Zero-point energy of ⁴⁰Ca⁸⁰Se from local energies

The ¹Σ⁺ state of ⁴⁰Ca⁸⁰Se, not rotating, is modelled in cm⁻¹ on the whole line by

H = −1.069 d²/dx² + V, V = 25170y² + 300y³ + 500y⁴, y = 1 − e⁻ˣ < 1.

Here x = 1.3(r − 2.513) for a bond length r in Å, and the reduced mass 26.641 u gives the kinetic coefficient K = 1.069. V was fitted to CCSD(T)/def2-TZVPP energies from 2.22 to 2.80 Å (rms error 4 cm⁻¹ about its unrounded minimum) and made to keep a single well outside that range; the rounded numbers define H.

Enclose the lowest eigenvalue E₀, and test the spectroscopic formulas for ⁴⁰Ca⁸⁰Se against it. All claims are about this model, not about experiment.

Bounds, including any figure marked "at least", are rounded outwards (lower ones down, upper ones up). Slacks and percentages come from the printed numbers.

Expanding, V = 25170(x² − 0.9881x³ + 0.5853x⁴ + …). Perturbation theory then gives levels Y₀₀ + ωₑ(v + ½) − ωₑxₑ(v + ½)², with ωₑ = 2√(1.069·25170) = 328.0654203, ωₑxₑ = 1.0183193 and Dunham's constant Y₀₀ = 0.0063375.

A Morse curve D(y − η)² has levels (2v + 1)√(KD)(1 − η) − K(v + ½)². With D = 25125 and η = 0, V minus that curve is about 45y² + 300y³ + 500y⁴, which is at least −0.001 (lowest at y = 0.000). So

E₀ ≥ √(1.069·25125) − 1.069/4 − 0.001 ≥ 163.61.

For A = d/dx + W(y), H = K A†A + U with U = V − KW² + K(1 − y)dW/dy, so E₀ ≥ min U. A linear W repeats the Morse comparison. A term wy² in W would cancel the 300y³ at w ≈ 0.914, and keeps U bounded below for |w| < √(500/1.069) = 21.6. Take

W = −0.49404 + 153.452y + 0.915y²,
U ≈ 163.7793 + 0.000911y − 3.285y² − 0.1935y³ + 499.1y⁴.

U has minima 163.7739 at y = −0.057 and 163.7739 at y = 0.057, so E₀ ≥ 163.773. That removes 93% of the Morse bound's slack. It is still 0.011 under the best upper bound below, 163.7844322. In an uncertified grid solution the discarded K⟨A†A⟩ accounts for under 10⁻⁵ cm⁻¹, and the rest is the mean of U above the bound.

From above, take φ = exp(−153.01x − 153.5e⁻ˣ). Integrating by parts, 307⟨yⁿ⁺¹⟩ = (0.98 − n)⟨yⁿ⟩ + n⟨yⁿ⁻¹⟩, so ⟨y⟩ = 0.003192, ⟨y²⟩ = 0.00325712103, ⟨y³⟩ = 9.9743×10⁻⁶ and ⟨y⁴⟩ = 3.17629×10⁻⁵. The kinetic energy is 1.069·153.01/2, and

E₀ ≤ ⟨H⟩ ≈ 81.7838450 + 81.9817363 + 0.0029923 + 0.0158815, at most 163.784456.

The local energy Hφ/φ ≈ 163.835 − 3.282y − 18.05y² + 300y³ + 500y⁴ has variance σ² = 0.020895. Also V ≥ 25100y², which puts E₁ above 489. Temple's inequality, E₀ ≥ ⟨H⟩ − σ²/(E₁ − ⟨H⟩), then lowers ⟨H⟩ by 0.020895/(489 − 163.784456) ≈ 0.0000642, to E₀ ≥ 163.784390.

Now multiply φ by a polynomial F(y). Any positive ψ gives Barta's bound E₀ ≥ min Hψ/ψ, which is the factorization with W = −ψ′/ψ; a linear program chooses F for it. Temple's bound uses the F of lowest energy (Ritz's). Each slack is the distance below 163.7844322, relative to the anharmonic shift |E₀ − ωₑ/2| = 0.248.

degree ≤ | Barta | slack | Temple | slack | Ritz (upper) | time
0 | 154.61 | 3700% | 163.784390 | 0.017% | 163.784456 | 200 ms
2 | 163.66 | 50% | 163.784398 | 0.014% | 163.784450 | 400 ms
4 | 163.767 | 7.0% | 163.7844320 | 8.1×10⁻⁵% | 163.7844322 | 400 ms
6 | 163.78415 | 0.11% | 163.7844321 | 4.0×10⁻⁵% | 163.7844322 | 700 ms
8 | 163.7844261 | 0.0025% | 163.7844321 | 4.0×10⁻⁵% | 163.7844322 | 1.4 s

Barta's certificate for degree ≤ 6 is F = 1 + 0.0041088y + 0.023741y² − 0.28573y³ − 0.598y⁴ − 0.447y⁵ + 0.303y⁶. Its local energy dips to 163.784159 at y = −0.111, 163.784155 at y = −0.008 and 163.784158 at y = 0.088, while φ has an rms width of 0.057 in y. Sturm's theorem shows that neither F nor (H − 163.78415)(Fφ)/φ has a root with y ≤ 1.

Barta's bound passes Temple's for φ alone at degree 8. For ⁴⁰Ca⁸⁰Se the best enclosure is 163.7844321 ≤ E₀ ≤ 163.7844322 cm⁻¹. Hence ωₑ/2 = 164.033 is too high by at least 0.24, ωₑ/2 − ωₑxₑ/4 = 163.77813 is too low by at least 0.0063 and ωₑ/2 − ωₑxₑ/4 + Y₀₀ = 163.7844678 is too high by at least 3.5×10⁻⁵.

Gaps and ratios use the printed bounds unless stated. Intermediate decimals and uncertified values are each rounded from full precision. The final lower bound is the table's at degree 6, and the worked certificates are lower rungs.